Onsager's bound for Ta¹²⁺

In atomic units and in the continuum, 61 electrons around a fixed charge 73 have H = Σ (pᵢ²/2 − 73/rᵢ) + Σ 1/rᵢⱼ, with 1830 pairs. Bound the lowest energy E.

Final and intermediate bounds are rounded outwards (lower ones down, upper ones up), with their coefficients rounded in the safe direction. Gaps and percentages come from the printed numbers.

1. Bare shells. The repulsion is positive and can be dropped. The levels −5329/(2n²), with 2n² places each, fill as 2, 8, 18, 32, 1, so E ≥ −(5329/2)·(2 + 8/4 + 18/9 + 32/16 + 1/25) ≥ −21430.

2. Screened shells. Let v = δ/(e^(δr) − 1). Lowering the centrifugal 1/r² to v² + δv makes −73v solvable (Eckart), with levels −(73/n − nδ/2)²/2 for all ℓ < n. Once n²δ ≥ 146 a level counts as 0, which is higher. Their filled sum is at least
S = −(73 − δ/2)² − 4(73/2 − δ)² − 9(73/3 − 3δ/2)² − 16(73/4 − 2δ)² = −21316 + 2190δ − 177δ²/2, if δ ≥ 5.84, which unbinds n = 5 and leaves 1 of the 61 at zero energy.
A cloud with potential Q(1/r − v) turns p²/2 − 73/r into Q/73 of the screened operator plus 1 − Q/73 of the bare one, and each is filled separately.

3. Onsager's inequality. The kernel (1 − e^(−μr))/r < 1/r is positive definite, and completing its square about a potential u(r)/r with u(0) = 0 gives Σ 1/rᵢⱼ ≥ Σ u(rᵢ)/rᵢ − ½∫(u′² + u″²/μ²)dr − 61μ/2. For u = Q(1 − rv) the integral term is Q²(δ + δ³/(5μ²))(15 − π²)/36, and (15 − π²)/36 < 1/7. The best μ/δ is near (4Q²/2135)^(1/3). Here and below, the rows show the best Q from a scan of integers, and a few others.
Q = 30, μ = 1.2δ: E ≥ (30/73)S − (43/73)·21430 − (900/7 + 900/(35·1.2²) + 61·1.2/2)δ ≥ −21390 + 716.9δ − 36.37δ², at least −17860 for δ = 9.9.
Q = 45, μ = 1.6δ: E ≥ (45/73)S − (28/73)·21430 − (2025/7 + 2025/(35·1.6²) + 61·1.6/2)δ ≥ −21360 + 989.3δ − 54.56δ², at least −16880 for δ = 9.1.
Q = 61, μ = 1.9δ: E ≥ (61/73)S − (12/73)·21430 − (3721/7 + 3721/(35·1.9²) + 61·1.9/2)δ ≥ −21340 + 1211δ − 73.96δ², at least −16390 for δ = 8.2.
Q = 71, μ = 2.1δ: E ≥ (71/73)S − (2/73)·21430 − (5041/7 + 5041/(35·2.1²) + 61·2.1/2)δ ≥ −21320 + 1313δ − 86.08δ², at least −16320 for δ = 7.6.

4. A trial state. For this bound, take the filling 1s² 2p⁶ 2s² 3d¹⁰ 3s² 3p⁶ 4f¹⁴ 4s² 4p⁶ 4d¹⁰ 5s¹, which needn't be the atom's own. Average over determinants and drop exchange. By Newton's theorem each pair repels by at most ⟨1/r⟩ of its later member, so each subshell sees a point charge Z* and can be hydrogenic. Within a nodeless one there is a further factor 1 − C(4n, 2n)/16ⁿ, at most 5/8 for 1s, 0.73 for 2p, 0.78 for 3d and 0.81 for 4f. Some combination of hydrogenic 1s, 2s, 3s, 4s and 5s is orthogonal to the 1s, 2s, 3s and 4s already chosen, and serves as 5s with energy at most −Z*²/50; likewise for 2s, 3s, 3p, 4s, 4p and 4d.
1s²: Z* = 73 − 5/16 = 72.6875, energy −2·72.6875²/2 ≤ −5283
2p⁶: Z* = 73 − 2 − 2.5·0.73 = 69.175, energy −6·69.175²/8 ≤ −3588
2s²: Z* = 73 − 8 − 0.5 = 64.5, energy −2·64.5²/8 ≤ −1040
3d¹⁰: Z* = 73 − 10 − 4.5·0.78 = 59.49, energy −10·59.49²/18 ≤ −1966
3s²: Z* = 73 − 20 − 0.5 = 52.5, energy −2·52.5²/18 ≤ −306
3p⁶: Z* = 73 − 22 − 2.5 = 48.5, energy −6·48.5²/18 ≤ −784
4f¹⁴: Z* = 73 − 28 − 6.5·0.81 = 39.735, energy −14·39.735²/32 ≤ −690
4s²: Z* = 73 − 42 − 0.5 = 30.5, energy −2·30.5²/32 ≤ −58
4p⁶: Z* = 73 − 44 − 2.5 = 26.5, energy −6·26.5²/32 ≤ −131
4d¹⁰: Z* = 73 − 50 − 4.5 = 18.5, energy −10·18.5²/32 ≤ −106
5s¹: Z* = 73 − 60 = 13, energy −13²/50 ≤ −3.3
The sum is −13955.3, and rounding up, E ≤ −13950.

Result: −16320 ≤ E ≤ −13950. Relative to the trial state's total binding, 13950, the gaps are 53.6% (no repulsion) and 17.0% (Onsager). Screening with Q = 71 closes 68.3% of the first gap.

Uncertified slack: at Q = 71 and δ = 7.6 the true one-particle levels are 1s² −2402, 2s² −424, 2p⁶ −420, 3s² −89, 3p⁶ −85, 3d¹⁰ −76, 4s² −8.4, 4p⁶ −5.7, 5s² −0.65, 4d¹⁰ −0.52, 5p⁶ −0.42, 6s² −0.26, 5d⁵ −0.21. They sum to about −9682, against (71/73)S − (2/73)·21430 ≈ −10103, so step 2 loses 421. A numerical mean field with exchange gives −14755, which is 805 below the trial bound. That leaves 1144 of the gap 2370 to Onsager's step and that estimate's own error.

Second case. Onsager's bound for Th²⁹⁺. 61 electrons around a fixed charge 90 have H = Σ (pᵢ²/2 − 90/rᵢ) + Σ 1/rᵢⱼ, with 1830 pairs.

1. Bare shells. The levels −4050/n², with 2n² places each, fill as 2, 8, 18, 32, 1, so E ≥ −4050·(2 + 8/4 + 18/9 + 32/16 + 1/25) ≥ −32570.

2. Screened shells. Their filled sum is at least
S = −(90 − δ/2)² − 4(45 − δ)² − 9(30 − 3δ/2)² − 16(45/2 − 2δ)² = −32400 + 2700δ − 177δ²/2, if δ ≥ 7.2, which unbinds n = 5 and leaves 1 of the 61 at zero energy.

3. Onsager's inequality. The kernel (1 − e^(−μr))/r < 1/r is positive definite, and completing its square about a potential u(r)/r with u(0) = 0 gives Σ 1/rᵢⱼ ≥ Σ u(rᵢ)/rᵢ − ½∫(u′² + u″²/μ²)dr − 61μ/2. The best μ/δ is near (4Q²/2135)^(1/3).
Q = 30, μ = 1.2δ: E ≥ (1/3)S − (2/3)·32570 − (900/7 + 900/(35·1.2²) + 61·1.2/2)δ ≥ −32520 + 716.9δ − 29.5δ², at least −28170 for δ = 12.
Q = 45, μ = 1.6δ: E ≥ (1/2)S − (1/2)·32570 − (2025/7 + 2025/(35·1.6²) + 61·1.6/2)δ ≥ −32490 + 989.3δ − 44.25δ², at least −26970 for δ = 11.
Q = 61, μ = 1.9δ: E ≥ (61/90)S − (29/90)·32570 − (3721/7 + 3721/(35·1.9²) + 61·1.9/2)δ ≥ −32460 + 1211δ − 59.99δ², at least −26350 for δ = 10.
Q = 70, μ = 2.1δ: E ≥ (7/9)S − (2/9)·32570 − (4900/7 + 4900/(35·2.1²) + 61·2.1/2)δ ≥ −32440 + 1304δ − 68.84δ², at least −26270 for δ = 9.5.

4. A trial state.
1s²: Z* = 90 − 5/16 = 89.6875, energy −2·89.6875²/2 ≤ −8043
2p⁶: Z* = 90 − 2 − 2.5·0.73 = 86.175, energy −6·86.175²/8 ≤ −5569
2s²: Z* = 90 − 8 − 0.5 = 81.5, energy −2·81.5²/8 ≤ −1660
3d¹⁰: Z* = 90 − 10 − 4.5·0.78 = 76.49, energy −10·76.49²/18 ≤ −3250
3s²: Z* = 90 − 20 − 0.5 = 69.5, energy −2·69.5²/18 ≤ −536
3p⁶: Z* = 90 − 22 − 2.5 = 65.5, energy −6·65.5²/18 ≤ −1430
4f¹⁴: Z* = 90 − 28 − 6.5·0.81 = 56.735, energy −14·56.735²/32 ≤ −1408
4s²: Z* = 90 − 42 − 0.5 = 47.5, energy −2·47.5²/32 ≤ −141
4p⁶: Z* = 90 − 44 − 2.5 = 43.5, energy −6·43.5²/32 ≤ −354
4d¹⁰: Z* = 90 − 50 − 4.5 = 35.5, energy −10·35.5²/32 ≤ −393
5s¹: Z* = 90 − 60 = 30, energy −30²/50 = −18
The sum is −22802, and rounding up, E ≤ −22800.

Result: −26270 ≤ E ≤ −22800. Relative to the trial state's total binding, 22800, the gaps are 42.9% (no repulsion) and 15.2% (Onsager). Screening with Q = 70 closes 64.5% of the first gap.

Uncertified slack: at Q = 70 and δ = 9.5 the true one-particle levels are 1s² −3726, 2s² −715, 2p⁶ −709, 3s² −196, 3p⁶ −190, 3d¹⁰ −180, 4s² −55, 4p⁶ −52, 4d¹⁰ −44, 4f¹⁴ −31, 5s¹ −21. They sum to about −17785, against (7/9)S − (2/9)·32570 ≈ −18700, so step 2 loses 915. A numerical mean field with exchange gives −23999, which is 1199 below the trial bound. That leaves 1356 of the gap 3470 to Onsager's step and that estimate's own error.

Rescaling step 1 shows that a state with kinetic energy T has a nuclear attraction of at most 2√(32570T). In the state of energy E, T = −E ≥ 22800 by the virial theorem, and the repulsion is the attraction less 2T. That falls with T here, so ⟨Σ 1/rᵢⱼ⟩ ≤ 2√(32570·22800) − 2·22800 ≤ 8910.